# A lower bound from separate bonds, with squares for the couplings between them: three C–O π bonds of Co(CO)₄⁻

Co(CO)₄⁻, tetrahedral at the metal. Bond lengths in Å: C2–O3, C6–O7 1.15. We keep 6 electrons in 6 atom-centred combinations of RHF/6-31G orbitals, and freeze the other 78. They are 1 = p(C2), 2 = p(O3), 3 = p(C6), 4 = p(O7), 5 = p′(C6), 6 = p′(O7). Only the Coulomb integrals (pp|qq) and the larger exchange integrals (pq|pq) are kept, and the mean field of the others is included in h. Off-diagonal elements of h that are smaller than 20 millihartree are dropped.

H = Σ h_pq E_pq + ½ Σ (pq|rs) (E_pq E_rs − δ_qr E_ps), where E_pq = a†_p↑ a_q↑ + a†_p↓ a_q↓. It is defined by these rounded integrals, in millihartree, with h_pq = h_qp and (pq|rs) = (qp|rs) = (rs|pq). Any others are zero.
h11 = −1150, h22 = −1534, h33 = −1592, h44 = −2556, h55 = −1584, h66 = −2554, h12 = −190, h34 = −190, h56 = −190
(11|11) = 573, (11|22) = 355, (11|33) = 226, (11|44) = 146, (11|55) = 219, (11|66) = 145, (22|22) = 814, (22|33) = 146, (22|44) = 112, (22|55) = 143, (22|66) = 111, (33|33) = 573, (33|44) = 355, (33|55) = 519, (33|66) = 347, (44|44) = 814, (44|55) = 347, (44|66) = 732, (55|55) = 573, (55|66) = 355, (66|66) = 814
(35|35) = 27, (46|46) = 41

Proved bounds are rounded outwards, the gaps between them come from the printed numbers, and a number after “at most” is rounded up. Means, estimates and other approximate numbers below are rounded one at a time, so a list of them can miss its exact total in the last digit, and one that shows as zero may just be small. The bounds and gains that are used to compare choices come from unrounded coefficients, so a proof with rounded ones can differ from them. Choices that are combined are tuned again together, so their gains do not simply add.

The aim is to bound the lowest energy E of 6 electrons from below, while solving nothing larger than two orbitals. Write E12 for E_pq with p = 1 and q = 2, n1 = E11, T12 = E12 + E21, d1 = n1 (n1 − 1)/2 for double occupation, and |X|² = X†X.

An exchange integral K = (pq|pq) contributes −½ K n_p n_q − 2K S_p·S_q + K P_pq to H, where S_p is the spin in orbital p and P_pq = (E_pq² + E_qp²)/2 moves a pair. Between fragments, count its first term as part of the Coulomb repulsion.

## Choosing the fragments

Keep together pairs of orbitals that form bonds in the Hartree–Fock state, and give each fragment the number of electrons that it has there, rounded:
A: orbitals 1 and 2, joined by h12 = −190, with two electrons
B: orbitals 3 and 4, joined by h34 = −190, with two electrons
C: orbitals 5 and 6, joined by h56 = −190, with two electrons
Solving each bond in the mean field of the rest gives occupations near m = (0.5, 1.5, 0.5, 1.5, 0.5, 1.5). The potential that these put on each orbital from the other fragments is (659, 479, 1105.25, 1481.75, 1097.25, 1479.75). Measure each fragment's excess of electrons Q, and each bond's dipole D, from them:
QA = n1 + n2 − 2, QB = n3 + n4 − 2, QC = n5 + n6 − 2
DA = (n1 − n2)/2 + 0.5, DB = (n3 − n4)/2 + 0.5, DC = (n5 − n6)/2 + 0.5

Then, with the mean field's double counting as the constant,
H = −3295.75 + HA + HB + HC + W − 54 S3·S5 + 27 P35 − 82 S4·S6 + 41 P46
HA = −491 n1 − 1055 n2 + 573 d1 + 814 d2 + 355 n1 n2 − 190 T12
HB = −486.75 n3 − 1074.25 n4 + 573 d3 + 814 d4 + 355 n3 n4 − 190 T34
HC = −486.75 n5 − 1074.25 n6 + 573 d5 + 814 d6 + 355 n5 n6 − 190 T56
W = 157.5 QA QB + 154.5 QA QC + 57 QA DB + 53 QA DC + 477.75 QB QC + 57 QB DA − 103 QB DC + 55 QC DA − 103 QC DB + 46 DA DB + 42 DA DC + 523 DB DC

## A trial state

Each bond's lowest singlet comes from a 3 × 3 matrix. With the electrons created in the order of their orbitals, up before down, the fragments' states are close to
φA = 11|20⟩ + 33|↑↓⟩ − 33|↓↑⟩ + 50|02⟩, with ⟨HA⟩ ≈ −1544.8 and ⟨DA²⟩ ≈ 0.30
φB = 10|20⟩ + 32|↑↓⟩ − 32|↓↑⟩ + 50|02⟩, with ⟨HB⟩ ≈ −1571.7 and ⟨DB²⟩ ≈ 0.29
φC = 10|20⟩ + 32|↑↓⟩ − 32|↓↑⟩ + 50|02⟩, with ⟨HC⟩ ≈ −1571.7 and ⟨DC²⟩ ≈ 0.29
From the unrounded means, their product Φ has an energy of about −7983.8. Mixing in a little of what the couplings do to it, in amounts that are tuned numerically with the whole of H, gives
ψ = (1 − 0.39 DB DC) Φ
and summing exactly over its determinants shows that E ≤ −8004.4.

## A first bound

Each P_pq − 2 S_p·S_q is at least −1, as its two parts act on different occupations, so the exchange contributes at least −68. W has only cross terms, and since 2xy ≥ −x² − y², it becomes a sum of squares once enough of each Q² and D² is added. What is added is subtracted from that fragment's Hamiltonian. The amounts are tuned numerically. A Q² costs nothing so long as the fragment still prefers its own number of electrons, but a D² costs its mean value, so the tuning keeps those small.

Completing squares exactly, with the last Q eliminated, confirms that
W + 343 QA² + 357 QB² + 356 QC² + 5 DA² + 298 DB² + 272 DC² ≥ 0.
Subtract from each fragment's Hamiltonian all the terms that were added for it to complete squares, and also μQ, with μ = −79, which changes nothing as the Q add up to zero. Its lowest levels with each number of electrons, rounded down, are then these.

| fragment | 0 | 1 | 2 | 3 | 4 |
| --- | --- | --- | --- | --- | --- |
| A | −1531.3 | −1535.5 | −1546.3 | −1429.8 | −1500.3 |
| B | −1660.5 | −1604.4 | −1673.5 | −1556.6 | −1659.5 |
| C | −1650.0 | −1598.5 | −1662.7 | −1544.7 | −1649.0 |

Adding the lowest of each gives E ≥ −3295.75 − 68 − 1546.3 − 1673.5 − 1662.7 = −8246.25.

The lower bound is at most 241.9 below the upper bound. Evaluating each nonnegative part in ψ shows where that slack lies.

| part | slack |
| --- | --- |
| the bound on the exchange | 68.0 |
| the quadratic form | 136.9 |
| fragment A, above its lowest level | 0.0 |
| fragment B, above its lowest level | 20.0 |
| fragment C, above its lowest level | 16.9 |
| rounding of the total and of the rows above | 0.1 |

## What to improve

The couplings lower the energy from Φ to ψ by only about 20.6, as they act at second order, while this bound pays for them at first order. The cure is to use squares whose large part gives zero on Φ.

With the best coefficients, better squares would gain this much (computed, not proved).

| better squares for | gain |
| --- | --- |
| the exchange | 47.0 |
| the dipoles | 140.8 |

Treat the exchange and the dipoles. Together they could gain about 198.1.

Besides rounding, two things can make a proof fall short: its tuning leaves safety margins, and it doesn't split a coupling between two fragments if either unrounded part would be under a fifth of it.

## Squares for the exchange

The spin S_p of one orbital in a bond turns the bond's singlet into its triplet. So does the anti-Hermitian spin current S_pq − S_qp, where S_pq = ½ a_p† σ a_q with σ the Pauli matrices. A combination Y of the two annihilates the singlet if, apart from its sign, the current's coefficient is the covalent amplitude divided by the sum of the ionic ones. Rounding that gives
Y3 = S3 − 0.53(S34 − S43)
Y4 = S4 + 0.53(S34 − S43)
Y5 = S5 − 0.53(S56 − S65)
Y6 = S6 + 0.53(S56 − S65)

For a spin S_r in another fragment, summing over components, |α Y_p + ½ τ S_r|²/α = τ S_p·S_r + α |Y_p|² + (τ²/4α) S_r², and α can grow until an excited level of p's fragment comes down to its ground state. With tuned values, and rounding up,
−26 S3·S5 + 55|Y3|² + 3.1 S5² ≥ 0
−28 S3·S5 + 59|Y5|² + 3.4 S3² ≥ 0
−41 S4·S6 + 97|Y4|² + 4.4 S6² ≥ 0
−41 S4·S6 + 97|Y6|² + 4.4 S4² ≥ 0

Removing a pair from orbital p, with b_p = a_p↓ a_p↑, either starts from Q > 0 in its fragment or ends at Q < −1. With brackets for the projectors on these, and e_p = 1 − n_p + d_p for an empty orbital, the squares |α b_p [Q > 0] + τ b_q|²/α + |α′ b_p† [Q < −1] + τ b_q†|²/α′ give, after rounding up,
14 P35 + 27 d3 [QB > 0] + 7.3 d5 + 138 e3 [QB < −1] + 1.5 e5 ≥ 0
13 P35 + 24 d5 [QC > 0] + 7.1 d3 + 130 e5 [QC < −1] + 1.3 e3 ≥ 0
21 P46 + 162 d4 [QB > 0] + 2.8 d6 + 30 e4 [QB < −1] + 14.7 e6 ≥ 0
20 P46 + 157 d6 [QC > 0] + 2.6 d4 + 29 e6 [QC < −1] + 13.8 e4 ≥ 0

## Squares for the dispersion

Give half of each product of two dipoles to each of its bonds. The terms of W with a dipole are then Σ D V, where the fields are
VA = 57 QB + 55 QC + 23 DB + 21 DC
VB = 57 QA − 103 QC + 23 DA + 261.5 DC
VC = 53 QA − 103 QB + 21 DA + 261.5 DB
D doesn't vanish on a bond's state φ, but the anti-Hermitian current E_pq − E_qp excites φ in nearly the same way. So R = D + y (E_pq − E_qp) nearly annihilates it, when y minimizes the length of Rφ:
RA = DA − 0.34(E12 − E21), with ⟨|RA|²⟩ ≈ 0.013 in φA
RB = DB − 0.34(E34 − E43), with ⟨|RB|²⟩ ≈ 0.015 in φB
RC = DC − 0.34(E56 − E65), with ⟨|RC|²⟩ ≈ 0.015 in φC
The current drops out of the cross term of the square w |R + V/2w|² = w |R|² + D V + V²/4w, because it commutes with V. That replaces D V by −V²/4w, a polarization energy, and subtracts w |R|² from the bond's Hamiltonian. So w can grow until that brings one of the bond's other levels down to φ. Tuning all the coefficients together gives w = 64 for A, w = 318 for B and w = 317 for C. What is left of W is its terms with two Q, which we call W′.

## The improved bound

Completing squares exactly, with the last Q eliminated, confirms that
W′ − VA²/256 − VB²/1272 − VC²/1268 + 338 QA² + 285 QB² + 288 QC² + 8 DA² + 66 DB² + 66 DC² ≥ 0.
Subtract from each fragment's Hamiltonian all the terms that were added for it to complete squares, and also μQ, with μ = −84, which changes nothing as the Q add up to zero. Its lowest levels with each number of electrons, rounded down, are then these.

| fragment | 0 | 1 | 2 | 3 | 4 |
| --- | --- | --- | --- | --- | --- |
| A | −1538.0 | −1536.5 | −1548.1 | −1422.8 | −1487.0 |
| B | −1587.1 | −1591.5 | −1602.1 | −1596.3 | −1581.7 |
| C | −1591.0 | −1595.2 | −1602.1 | −1597.1 | −1585.9 |

Adding the lowest of each gives E ≥ −3295.75 − 1548.1 − 1602.1 − 1602.1 = −8048.05.

The lower bound is at most 43.7 below the upper bound. Evaluating each nonnegative part in ψ shows where that slack lies.

| part | slack |
| --- | --- |
| the squares for S3·S5 | 2.9 |
| the squares for P35 | 1.8 |
| the squares for S4·S6 | 4.2 |
| the squares for P46 | 3.6 |
| the square with RA | 1.7 |
| the square with RB | 8.4 |
| the square with RC | 8.4 |
| the quadratic form | 8.5 |
| fragment A, above its lowest level | 0.1 |
| fragment B, above its lowest level | 2.0 |
| fragment C, above its lowest level | 1.9 |
| rounding of the total and of the rows above | 0.2 |

## Result

So, rounding outwards, −8048.1 ≤ E ≤ −8004.4 is proved for this Hamiltonian. The window is 43.7 millihartree wide. Diagonalizing in floating point gives E ≈ −8007.6, which isn't part of the proof.

# The same method for 8 electrons in 6 orbitals of the molecule CC=NNN with its C1–C2 bond stretched to 2.10 Å

The molecule C₂H₇N₃ (SMILES CC=NNN, with its heavy atoms numbered from the left), with its C1–C2 bond stretched from 1.49 to 2.10 Å. Bond lengths in Å: C2–N3 1.27. We keep 8 electrons in 6 atom-centred combinations of RHF/6-31G orbitals, and freeze the other 32. They are 1 = sp(C1→C2), 2 = sp(C2→C1), 3 = sp(N3), 4 = sp(N4), 5 = p(C2), 6 = p(N3). Only the Coulomb integrals (pp|qq) and the larger exchange integrals (pq|pq) are kept, and the mean field of the others is included in h. Off-diagonal elements of h that are smaller than 20 millihartree are dropped.

H = Σ h_pq E_pq + ½ Σ (pq|rs) (E_pq E_rs − δ_qr E_ps), where E_pq = a†_p↑ a_q↑ + a†_p↓ a_q↓. It is defined by these rounded integrals, in units of 10 millihartree, with h_pq = h_qp and (pq|rs) = (qp|rs) = (rs|pq). Any others are zero.
h11 = −193, h22 = −275, h33 = −339, h44 = −268, h55 = −264, h66 = −331, h12 = −18, h13 = 2, h23 = −7, h45 = −2, h46 = 13, h56 = −16
(11|11) = 65, (11|22) = 36, (11|33) = 20, (11|44) = 13, (11|55) = 28, (11|66) = 20, (22|22) = 71, (22|33) = 31, (22|44) = 20, (22|55) = 56, (22|66) = 33, (33|33) = 77, (33|44) = 31, (33|55) = 31, (33|66) = 65, (44|44) = 74, (44|55) = 21, (44|66) = 34, (55|55) = 61, (55|66) = 35, (66|66) = 75
(25|25) = 6, (36|36) = 7

The aim is to bound the lowest energy E of 8 electrons from below, while solving nothing larger than two orbitals.

## Choosing the fragments

Keep together pairs of orbitals that form bonds in the Hartree–Fock state, and give each fragment the number of electrons that it has there, rounded:
A: orbitals 1 and 2, joined by h12 = −18, with two electrons
B: orbital 3, with two electrons
C: orbital 4, with two electrons
F: orbitals 5 and 6, joined by h56 = −16, with two electrons
Solving each bond in the mean field of the rest gives occupations near m = (0.9, 1.1, 2, 2, 1, 1). The potential that these put on each orbital from the other fragments is (114, 188, 206.6, 150.7, 187.5, 245.3). Measure each fragment's excess of electrons Q, and each bond's dipole D, from them:
QA = n1 + n2 − 2, QB = n3 − 2, QC = n4 − 2, QF = n5 + n6 − 2
DA = (n1 − n2)/2 + 0.1, DF = (n5 − n6)/2

Then, with the mean field's double counting as the constant,
H = −728.4 + HA + HB + HC + HF + W + 2 T13 − 7 T23 − 2 T45 + 13 T46 − 12 S2·S5 + 6 P25 − 14 S3·S6 + 7 P36
HA = −79 n1 − 87 n2 + 65 d1 + 71 d2 + 36 n1 n2 − 18 T12
HB = −132.4 n3 + 77 d3
HC = −117.3 n4 + 74 d4
HF = −76.5 n5 − 85.7 n6 + 61 d5 + 75 d6 + 35 n5 n6 − 16 T56
W = 25.5 QA QB + 16.5 QA QC + 33.5 QA QF + 14 QA DF + 31 QB QC + 46.25 QB QF − 11 QB DA − 30.5 QB DF + 27.5 QC QF − 7 QC DA − 13 QC DF − 19 QF DA − 12 DA DF

## A trial state

Each bond's lowest singlet comes from a 3 × 3 matrix. With the electrons created in the order of their orbitals, up before down, the fragments' states are close to
φA = 30|20⟩ + 50|↑↓⟩ − 50|↓↑⟩ + 36|02⟩, with ⟨HA⟩ ≈ −153.53 and ⟨DA²⟩ ≈ 0.30
φB = |2⟩, with ⟨HB⟩ ≈ −187.80
φC = |2⟩, with ⟨HC⟩ ≈ −160.60
φF = 30|20⟩ + 50|↑↓⟩ − 50|↓↑⟩ + 31|02⟩, with ⟨HF⟩ ≈ −146.72 and ⟨DF²⟩ ≈ 0.27
From the unrounded means, their product Φ has an energy of about −1377.04. Mixing in a little of what the couplings do to it, in amounts that are tuned numerically with the whole of H, gives
ψ = (1 + 0.09 DA DF − 0.04 E13 + 0.11 E23 + 0.08 E54 − 0.24 E64) Φ
and summing exactly over its determinants shows that E ≤ −1383.06.

## A first bound

Each T lies between −2 and 2, so the hops between fragments contribute at least −48. Each P_pq − 2 S_p·S_q is at least −1, as its two parts act on different occupations, so the exchange contributes at least −13.

Completing squares exactly, with the last Q eliminated, confirms that
W + 32.3 QA² + 40.1 QB² + 29.9 QC² + 31.4 QF² + 10.1 DA² + 18.5 DF² ≥ 0.
Subtract from each fragment's Hamiltonian all the terms that were added for it to complete squares, and also μQ, with μ = −13, which changes nothing as the Q add up to zero. Its lowest levels with each number of electrons, rounded down, are then these.

| fragment | 0 | 1 | 2 | 3 | 4 |
| --- | --- | --- | --- | --- | --- |
| A | −155.31 | −149.18 | −156.85 | −148.93 | −155.31 |
| B | −186.40 | −185.50 | −187.80 | none | none |
| C | −145.60 | −160.20 | −160.60 | none | none |
| F | −151.60 | −146.78 | −152.81 | −144.51 | −148.00 |

Adding the lowest of each gives E ≥ −728.4 − 48 − 13 − 156.85 − 187.8 − 160.6 − 152.81 = −1447.46.

The lower bound is at most 64.40 below the upper bound.

| part | slack |
| --- | --- |
| the bound on the hops | 37.50 |
| the bound on the exchange | 13.00 |
| the quadratic form | 11.54 |
| fragment A, above its lowest level | 0.44 |
| fragment B, above its lowest level | 0.04 |
| fragment C, above its lowest level | 0.03 |
| fragment F, above its lowest level | 1.84 |
| rounding of the total and of the rows above | 0.01 |

## What to improve

The couplings lower the energy from Φ to ψ by only about 6.02, as they act at second order, while this bound pays for them at first order.

For the hops, it may help to use each bond's bonding and antibonding orbitals, which are nearly full and nearly empty unless the bond is stretched. Name them after the bond, with a star for antibonding. Before normalizing, simple ones are
A = (1, 1) and A* = (1, −1) on orbitals 1 and 2, with ⟨nA*⟩ ≈ 0.08 in φA
F = (1, 1) and F* = (1, −1) on orbitals 5 and 6, with ⟨nF*⟩ ≈ 0.11 in φF
Between the normalized orbitals, the hops are
−(5/√2) T(A, 3) + (9/√2) T(A*, 3) + (11/√2) T(4, F) − (15/√2) T(4, F*)

With the best coefficients, better squares would gain this much (computed, not proved).

| better squares for | gain |
| --- | --- |
| the hops as they stand | 36.73 |
| the hops in terms of bonding and antibonding orbitals | 35.58 |
| the exchange | 9.68 |
| the dipoles | 8.79 |

Combined with the exchange and the dipoles, the two ways of treating the hops would gain about 54.59 and 53.27 in all, when tuned together. Treat the hops as they stand, the exchange and the dipoles.

## Squares for the charge transfer

Let [Q > 0] and [Q < 0] project on too many and too few electrons in the fragment of orbital p. Removing an electron from p either starts from Q > 0 or ends at Q < 0, so, summing over spin,
|α a_p [Q > 0] + τ a_q|²/α + |α′ a_p† [Q < 0] − τ a_q†|²/α′ = τ T_pq + α n_p [Q > 0] + (τ²/α) n_q + α′ (2 − n_p) [Q < 0] + (τ²/α′)(2 − n_q).
The terms with α and α′ act only on ionized fragments, whose levels have room to come down. A hop's coefficient can be split into a part τ for each of its ends, to use the room in both fragments. With tuned values, and rounding up,
2 T13 + 3(2 − n3) [QB < 0] + 1.34(2 − n1) ≥ 0
−7 T23 + 11.4(2 − n3) [QB < 0] + 4.3(2 − n2) ≥ 0
−2 T45 + 2.41(2 − n4) [QC < 0] + 1.66(2 − n5) ≥ 0
13 T46 + 30.1(2 − n4) [QC < 0] + 5.62(2 − n6) ≥ 0

## Squares for the exchange

The spin S_p of one orbital in a bond turns the bond's singlet into its triplet. So does the anti-Hermitian spin current S_pq − S_qp, where S_pq = ½ a_p† σ a_q with σ the Pauli matrices. A combination Y of the two annihilates the singlet if, apart from its sign, the current's coefficient is the covalent amplitude divided by the sum of the ionic ones. Rounding that gives
Y2 = S2 + 0.76(S12 − S21)
Y6 = S6 + 0.82(S56 − S65)

The spin of a filled or empty orbital gives zero on Φ as it is, so there Y_p = S_p. With tuned values, and rounding up,
−12 S2·S5 + 16.6|Y2|² + 2.17 S5² ≥ 0
−14 S3·S6 + 4.99|Y6|² + 9.82 S3² ≥ 0

Removing a pair from orbital p, with b_p = a_p↓ a_p↑, either starts from Q > 0 in its fragment or ends at Q < −1. With brackets for the projectors on these, and e_p = 1 − n_p + d_p for an empty orbital, the squares |α b_p [Q > 0] + τ b_q|²/α + |α′ b_p† [Q < −1] + τ b_q†|²/α′ give
6 P25 + 20.3 d2 [QA > 0] + 1.78 d5 + 64 e2 [QA < −1] + 0.57 e5 ≥ 0
7 P36 + 33 e3 [QB < −1] + 1.49 e6 ≥ 0

## Squares for the dispersion

The terms of W with a dipole are then Σ D V, where the fields are
VA = −11 QB − 7 QC − 19 QF − 6 DF
VF = 14 QA − 30.5 QB − 13 QC − 6 DA
D doesn't vanish on a bond's state φ, but the anti-Hermitian current E_pq − E_qp excites φ in nearly the same way. So R = D + y (E_pq − E_qp) nearly annihilates it, when y minimizes the length of Rφ:
RA = DA − 0.33(E12 − E21), with ⟨|RA|²⟩ ≈ 0.003 in φA
RF = DF − 0.3(E56 − E65), with ⟨|RF|²⟩ ≈ 0.000 in φF
Tuning all the coefficients together gives w = 20.1 for A and w = 33.5 for F.

## The improved bound

Completing squares exactly, with the last Q eliminated, confirms that
W′ − VA²/80.4 − VF²/134 + 18.4 QA² + 28.7 QB² + 5.9 QC² + 27 QF² + 2.2 DA² + 1.1 DF² ≥ 0.
Subtract from each fragment's Hamiltonian all the terms that were added for it to complete squares, and also μQ, with μ = −4.5, which changes nothing as the Q add up to zero. Its lowest levels with each number of electrons, rounded down, are then these.

| fragment | 0 | 1 | 2 | 3 | 4 |
| --- | --- | --- | --- | --- | --- |
| A | −158.11 | −142.56 | −160.05 | −159.54 | −137.13 |
| B | −185.60 | −187.37 | −187.80 | none | none |
| C | −97.62 | −160.21 | −160.60 | none | none |
| F | −133.62 | −145.74 | −156.61 | −156.15 | −149.18 |

Adding the lowest of each gives E ≥ −728.4 − 160.05 − 187.8 − 160.6 − 156.61 = −1393.46.

The lower bound is at most 10.40 below the upper bound.

| part | slack |
| --- | --- |
| the squares for T13 | 0.95 |
| the squares for T23 | 2.47 |
| the squares for T45 | 0.78 |
| the squares for T46 | 0.72 |
| the squares for S2·S5 | 1.22 |
| the squares for P25 | 0.59 |
| the squares for S3·S6 | 0.22 |
| the squares for P36 | 0.18 |
| the square with RA | 0.23 |
| the square with RF | 0.42 |
| the quadratic form | 1.09 |
| fragment A, above its lowest level | 0.35 |
| fragment B, above its lowest level | 0.01 |
| fragment C, above its lowest level | 0.03 |
| fragment F, above its lowest level | 1.13 |
| rounding of the total and of the rows above | 0.01 |

## Result

So −1393.46 ≤ E ≤ −1383.06 is proved for this Hamiltonian. The window is 10.40 wide (about 104 millihartree). Diagonalizing in floating point gives E ≈ −1384.00, which isn't part of the proof.